Resonant atoms and molecules on the square lattice at filling 1

Each site of the infinite square lattice holds any number of atoms a and molecules b, with n = n_a + 2n_b. A site has 4 neighbours.
H = −Σ_⟨ij⟩ K_ij + Σ u_i, with K_ij = a_i†a_j + ½b_i†b_j + h.c. and u = 8n(n − 1) − 2(b†a² + h.c.).
Bound e, the lowest energy per site at mean density ⟨n⟩ = 1.

Bounds and percentage ranges are rounded outwards (lower ends down, upper ends up). Gaps and other percentages come from the printed numbers.

Anderson's bound writes H as a sum of overlapping cluster Hamiltonians h, each at least its lowest level. A chemical potential handles the density: replacing u by v = u − n shifts e by −1. Each h conserves N = Σ n, so small N can be diagonalized (levels at or near the minimum are rounded down, to certified floors). For the tail of large N, h is bounded by a sum of one-site floors, since ±K_ij ≤ n_i + n_j, and b†a² + h.c. ≤ 4n_b + ¼n_a(n_a − 1) gives u ≥ −(23/2)n + (15/2)n².
A bond has h = −K₁₂ + ¼(v₁ + v₂). On |b, 0⟩, |a, a⟩, |a², 0⟩ (symmetrized) it is [3, 0, −½√2; 0, −1/2, −2; −½√2, −2, 7/2]. For N = 0…4 the lowest levels are 0, −1.25, −1.3456, 0.726, 4.34. For whole n the floor is 1.875n² − 4.125n ≥ 5n − 10.75 on each end, so h ≥ 5N − 21.5, which is at least 3.5 from N = 5 on. So e ≥ 1 + 2 × (−1.3456) ≥ −1.692.

For the star of bonds around a site, let h be 0.67u − 3.68n at the centre, plus the mean of 0.33u − 0.57n − 2K over its 4 neighbours. For N = 0…8 the lowest levels are 0, −3.943, −4.535, −4.94, −5.164, −5.1713, −4.694, −3.946, −2.964, and none is below −1.727 from there to N = 13. For whole n the floor is 5.025n² − 13.385n ≥ 2n − 10.67 on the centre and 0.61875n² − 1.59125n ≥ 2n − 5.205 on each of 4 tips, so h ≥ 2N − 31.49, which is at least −3.49 from N = 14 on. The stars add up to H with u replaced by u − 4.25n, so e ≥ 4.25 − 5.1713 ≥ −0.922.

Trial states bound e from above. The best Gutzwiller product of one-site states that was found has probabilities P(0), P(1), … ≈ 0.100, 0.801, 0.097, 0.002, <0.001, … with |⟨a⟩| = 0.69 and |⟨b⟩| = 0.03. From its unrounded amplitudes, on-site energy 1.501 and hopping −1.895 give e ≤ −0.394. Products of clusters of 2 sites, holding 1/4 of the bonds, give −0.438. Those of 4 sites, holding 1/2 of the bonds, give −0.488.

In the table, a cluster's bonds first have equal weights within a class, each with its share of its ends. Then each u, n and bond gets its own weight. The chemical potential is optimized for every entry. Sectors up to the listed N are certified one by one, on symmetric states, which hold the lowest level by Perron–Frobenius. Gaps from the reweighted bounds to −0.488 are relative to T = 1.87, the size of the hopping energy in the cluster product.
clusters | sites | N ≤ | states in the largest sector | e ≥ (equal) | e ≥ (reweighted) | gap | seconds
bonds | 2 | 18 | 195 | −1.692 | −1.692 | 64% | 0.2
pairs of adjacent bonds | 3 | 8 | 158 | −1.315 | −1.260 | 41% | 0.2
4-rings | 4 | 10 | 432 | −1.117 | −1.117 | 34% | 0.2
stars | 5 | 13 | 3070 | −0.970 | −0.922 | 23% | 0.9
two 4-rings on one bond | 6 | 15 | 116912 | −0.968 | −0.916 | 23% | 34

Once averaged over the lattice's symmetries, a state has the same ⟨n⟩, ⟨u⟩ and ⟨K⟩ throughout each class, and reweighting exploits that. The optimum of the equally weighted two 4-rings on one bond has these uncertified averages:
part | averages | its best share of the class's u or K
α: 4 sites of degree 2 | ⟨n⟩ = 1.00, ⟨u⟩ = 1.05 | 0.26
β: 2 sites of degree 3 | ⟨n⟩ = 1.00, ⟨u⟩ = 1.16 | 0.74
4 bonds α–β | ⟨K⟩ = 1.01 | 0.62
2 bonds α–α | ⟨K⟩ = 1.10 | 0.06
1 bond β–β | ⟨K⟩ = 0.99 | 0.32
After reweighting, ⟨u⟩ = 1.14 on sites and ⟨K⟩ = 1.03 on bonds. Leaving the weights of n, of u or of the bonds unoptimized gives −0.951, −0.963 or −0.966. With all weights free, also making equivalent sites agree on every P(n) up to n = 4 gives −0.915. At the reweighted optimum (−0.916) the 6-site cluster has N = 6, and P(n) ≈ 0.076, 0.849, 0.074, 0.001, <0.001, … on a site of degree 3, against 0.092, 0.817, 0.089, 0.002, <0.001, … in the cluster product. Thus −0.915 ≤ e ≤ −0.488, and the Gutzwiller bound is too high by 5.0% to 28% of T.

With the hopping scaled by s, using reweighted stars:
s | e ≥ | Gutzwiller e ≤
1/4 | −0.039 | 0.000
1/2 | −0.181 | 0.000
3/4 | −0.469 | −0.041
5/4 | −1.518 | −0.945
3/2 | −2.215 | −1.605
2 | −3.791 | −3.110
As e is concave in s, the true hopping energy at s = 1 is at least (−3.791 + 0.488)/1 = −3.303 and at most (−0.488 + 0.181)/0.5 = −0.614.